Stacking of close-packed layers, with J₁, J₂, J₃, J₄ and K

An infinite stack of close-packed layers has each layer in position A, B or C, unlike the one below. Let σᵢ = +1 if the step to layer i is A→B, B→C or C→A, and −1 otherwise. The energy is the sum over i of w = −J₁σᵢ₋₁σᵢ − J₂σᵢ₋₂σᵢ − J₃σᵢ₋₃σᵢ − J₄σᵢ₋₄σᵢ − Kσᵢ₋₅σᵢ₋₃σᵢ₋₂σᵢ. Bound the least energy per layer, E₀, over all sequences, for (J₁, J₂, J₃, J₄, K) = (5, −9, −2, −3, −7), (−3, −3, −3, 1, −2) and (2, −6, −3, −3, −3).

Call a layer h if its two neighbours have the same position, and c otherwise. Then σ changes sign exactly at the h layers, so the letters fix every term. A sequence is a walk v → v′ on 16 states, the last four symbols, and w(x) is the cost of appending x. For any function u, u(v′) − u(v) telescopes, so E₀ ≥ min [w + u(v′) − u(v)] over all steps. Any cycle's mean cost is an upper bound, and the best u reaches the minimum mean cycle.

For (5, −9, −2, −3, −7), no step is cheaper than appending c to ccch, so E₀ ≥ −5 − 9 − 2 − 3 − 7 = −26. Howard's policy iteration chooses one step p from each state, at first the cheapest. It keeps the best cycle, reroutes the states that miss it, and solves u(v) = w − (cycle mean) + u(v′) along p. The next round takes the steps of least w + u(v′). The table gives each round's p, after rerouting, and its u.

v | w(c) | w(h) | p₁ | u₁ | p₂ | u₂
cccc | 16 | −16 | h | −22/3 | h | 0
ccch | −26 | 26 | c | 0 | c | 48/7
cchc | 6 | −6 | h | 52/3 | h | 166/7
cchh | −16 | 16 | c | 12 | c | 76/7
chcc | −4 | 4 | c | 34/3 | c | 114/7
chch | −6 | 6 | c | 44/3 | c | 144/7
chhc | −2 | 2 | c | 58/3 | h | 124/7
chhh | −8 | 8 | c | −2 | c | 34/7
hccc | 2 | −2 | h | 20/3 | c | 78/7
hcch | −12 | 12 | c | 14 | c | 146/7
hchc | −8 | 8 | c | 12 | c | 122/7
hchh | −2 | 2 | c | 26 | h | 16
hhcc | 10 | −10 | h | 38/3 | h | 20
hhch | −20 | 20 | c | 2/3 | c | 46/7
hhhc | 12 | −12 | h | −8/3 | h | 26/7
hhhh | −22 | 22 | c | −16 | c | −64/7

Gaps are relative to the full range of the energy per layer, from the minimum to the maximum mean cycle, 218/7.
Round 1: repeating (chccch) = 18R gives E₀ ≤ −26/3. The worst step, hchh → chhh, gives E₀ ≥ 2 − 2 − 26 = −26, a gap of 56%.
Round 2: repeating (hchcccc) = 7H gives E₀ ≤ −64/7. Take u = u₂. Then no excess Δ = w + u(v′) − u(v) + 64/7 is negative:

v | u | Δ(c) | Δ(h)
cccc | 0 | 176/7 | 0
ccch | 48/7 | 0 | 274/7
cchc | 166/7 | 54/7 | 0
cchh | 76/7 | 0 | 134/7
chcc | 114/7 | 0 | 124/7
chch | 144/7 | 0 | 74/7
chhc | 124/7 | 66/7 | 0
chhh | 34/7 | 0 | 22/7
hccc | 78/7 | 0 | 20/7
hcch | 146/7 | 0 | 78/7
hchc | 122/7 | 0 | 142/7
hchh | 16 | 62/7 | 0
hhcc | 20 | 72/7 | 0
hhch | 46/7 | 0 | 270/7
hhhc | 26/7 | 262/7 | 0
hhhh | −64/7 | 0 | 218/7

Δ vanishes along chch → hchc → chcc → hccc → cccc → ccch → cchc → chch, which repeats (cccchch), the polytype 7H with layers ABCABCB, so E₀ = (J₂ + J₃ + J₄ + 5K − 3J₁)/7 = −64/7. No other cycle ties. A cheapest fault, …(cccchch) ccchch (cccchch)…, pays 20/7 on hccc → ccch. Now vary J₂ alone. As E₀ is concave, certificates at the crossings and limits (not shown) prove the whole table.

a ground state | E₀ | range
(ch) = 4H | 10 + J₂ | J₂ ≤ −51/2
(cchch) = 15R | (3J₂ − 1)/5 | −51/2 ≤ J₂ ≤ −41/2
(ccchch) = 18R | (J₂ − 17)/3 | −41/2 ≤ J₂ ≤ −23/2
(cccchch) = 7H | (J₂ − 55)/7 | −23/2 ≤ J₂ ≤ −9/2
(cccch) = 10H | (−47 − J₂)/5 | −9/2 ≤ J₂ ≤ 41/2
(c) = 3C | 7 − J₂ | J₂ ≥ 41/2

For (−3, −3, −3, 1, −2), no step is cheaper than appending h to hhcc, so E₀ ≥ −3 − 3 − 3 − 1 − 2 = −12.

v | w(c) | w(h) | p₁ | u₁ | p₂ | u₂
cccc | 10 | −10 | h | −14 | h | −7
ccch | −4 | 4 | c | −6 | c | 0
cchc | 6 | −6 | h | −4 | h | 1
cchh | 0 | 0 | c | −8 | c | 0
chcc | 8 | −8 | h | −8 | h | −2
chch | −2 | 2 | c | 0 | c | 4
chhc | 0 | 0 | c | −10 | c | −3
chhh | 6 | −6 | h | −6 | h | 1
hccc | 6 | −6 | h | −10 | h | −3
hcch | 0 | 0 | c | −2 | h | 3
hchc | 2 | −2 | h | 0 | c | 3
hchh | 4 | −4 | c | −4 | h | 0
hhcc | 12 | −12 | h | −12 | h | −6
hhch | −6 | 6 | c | −4 | c | 0
hhhc | 4 | −4 | h | −6 | h | −1
hhhh | 2 | −2 | c | −2 | c | 4

Gaps are relative to the full range, 13.
Round 1: repeating (ch) = 4H gives E₀ ≤ −2. A worst step, hcch → cchh, gives E₀ ≥ −8 + 2 = −6, a gap of 31%.
Round 2: repeating (cchh) = 12R gives E₀ ≤ −3. Take u = u₂. Then no excess Δ = w + u(v′) − u(v) + 3 is negative:

v | u | Δ(c) | Δ(h)
cccc | −7 | 13 | 0
ccch | 0 | 0 | 7
cchc | 1 | 6 | 0
cchh | 0 | 0 | 4
chcc | −2 | 10 | 0
chch | 4 | 0 | 1
chhc | −3 | 0 | 6
chhh | 1 | 7 | 0
hccc | −3 | 5 | 0
hcch | 3 | 1 | 0
hchc | 3 | 0 | 2
hchh | 0 | 4 | 0
hhcc | −6 | 18 | 0
hhch | 0 | 0 | 9
hhhc | −1 | 2 | 0
hhhh | 4 | 0 | 1

Δ vanishes along cchh → chhc → hhcc → hcch → cchh, which repeats (cchh), the polytype 12R with layers ABCACABCBCAB, so E₀ = K − J₄ = −3. No other cycle ties. A cheapest fault, …(cchh) cchchcchh (cchh)…, pays 1 on hcch → cchc. Now vary J₂ alone.

a ground state | E₀ | range
(ch) = 4H | 1 + J₂ | J₂ ≤ −5
(cchch) = 15R | (3J₂ − 5)/5 | −5 ≤ J₂ ≤ −10/3
(cchh) = 12R | −3 | −10/3 ≤ J₂ ≤ −2
(h) = 2H | −5 − J₂ | J₂ ≥ −2

For (2, −6, −3, −3, −3), no step is cheaper than appending c to ccch, so E₀ ≥ −2 − 6 − 3 − 3 − 3 = −17.

v | w(c) | w(h) | p₁ | u₁ | p₂ | u₂
cccc | 13 | −13 | h | −104/5 | h | −22/3
ccch | −17 | 17 | c | −62/5 | c | 0
cchc | 1 | −1 | h | 0 | h | 34/3
cchh | −5 | 5 | c | −32/5 | c | 6
chcc | 1 | −1 | h | −14/5 | c | 16/3
chch | −5 | 5 | c | −18/5 | c | 20/3
chhc | 1 | −1 | h | −6 | h | 16/3
chhh | −5 | 5 | c | −62/5 | c | 0
hccc | 7 | −7 | h | −74/5 | h | −4/3
hcch | −11 | 11 | c | −32/5 | c | 6
hchc | −5 | 5 | c | −16/5 | c | 6
hchh | 1 | −1 | h | −44/5 | h | 14/3
hhcc | 7 | −7 | h | −44/5 | h | 14/3
hhch | −11 | 11 | c | −48/5 | c | 2/3
hhhc | 7 | −7 | h | −12 | h | −2/3
hhhh | −11 | 11 | c | −92/5 | c | −6

Gaps are relative to the full range, 56/3.
Round 1: repeating (hcchc) = 15R gives E₀ ≤ −23/5. The worst step, chcc → hccc, gives E₀ ≥ 1 − 74/5 + 14/5 = −11, a gap of 34%.
Round 2: repeating (chccch) = 18R gives E₀ ≤ −17/3. Take u = u₂. Then no excess Δ = w + u(v′) − u(v) + 17/3 is negative:

v | u | Δ(c) | Δ(h)
cccc | −22/3 | 56/3 | 0
ccch | 0 | 0 | 86/3
cchc | 34/3 | 2/3 | 0
cchh | 6 | 0 | 14/3
chcc | 16/3 | 0 | 16/3
chch | 20/3 | 0 | 26/3
chhc | 16/3 | 6 | 0
chhh | 0 | 0 | 14/3
hccc | −4/3 | 20/3 | 0
hcch | 6 | 0 | 50/3
hchc | 6 | 0 | 34/3
hchh | 14/3 | 22/3 | 0
hhcc | 14/3 | 20/3 | 0
hhch | 2/3 | 0 | 62/3
hhhc | −2/3 | 18 | 0
hhhh | −6 | 0 | 50/3

Δ vanishes along chch → hchc → chcc → hccc → ccch → cchc → chch, which repeats (ccchch), the polytype 18R with layers ABCABACABCACBCABCB, so E₀ = (J₂ + J₃ + J₄ + K − J₁)/3 = −17/3. No other cycle ties. A cheapest fault, …(ccchch) ccchccchch (ccchch)…, pays 2/3 on cchc → chcc. Now vary J₂ alone.

a ground state | E₀ | range
(ch) = 4H | 6 + J₂ | J₂ ≤ −35/2
(cchch) = 15R | (3J₂ − 5)/5 | −35/2 ≤ J₂ ≤ −10
(ccchch) = 18R | (J₂ − 11)/3 | −10 ≤ J₂ ≤ −11/2
(ccch) = 8H | −11/2 | −11/2 ≤ J₂ ≤ 1/2
(cccch) = 10H | (−27 − J₂)/5 | 1/2 ≤ J₂ ≤ 13
(h) = 2H | 5 − J₂ | J₂ ≥ 13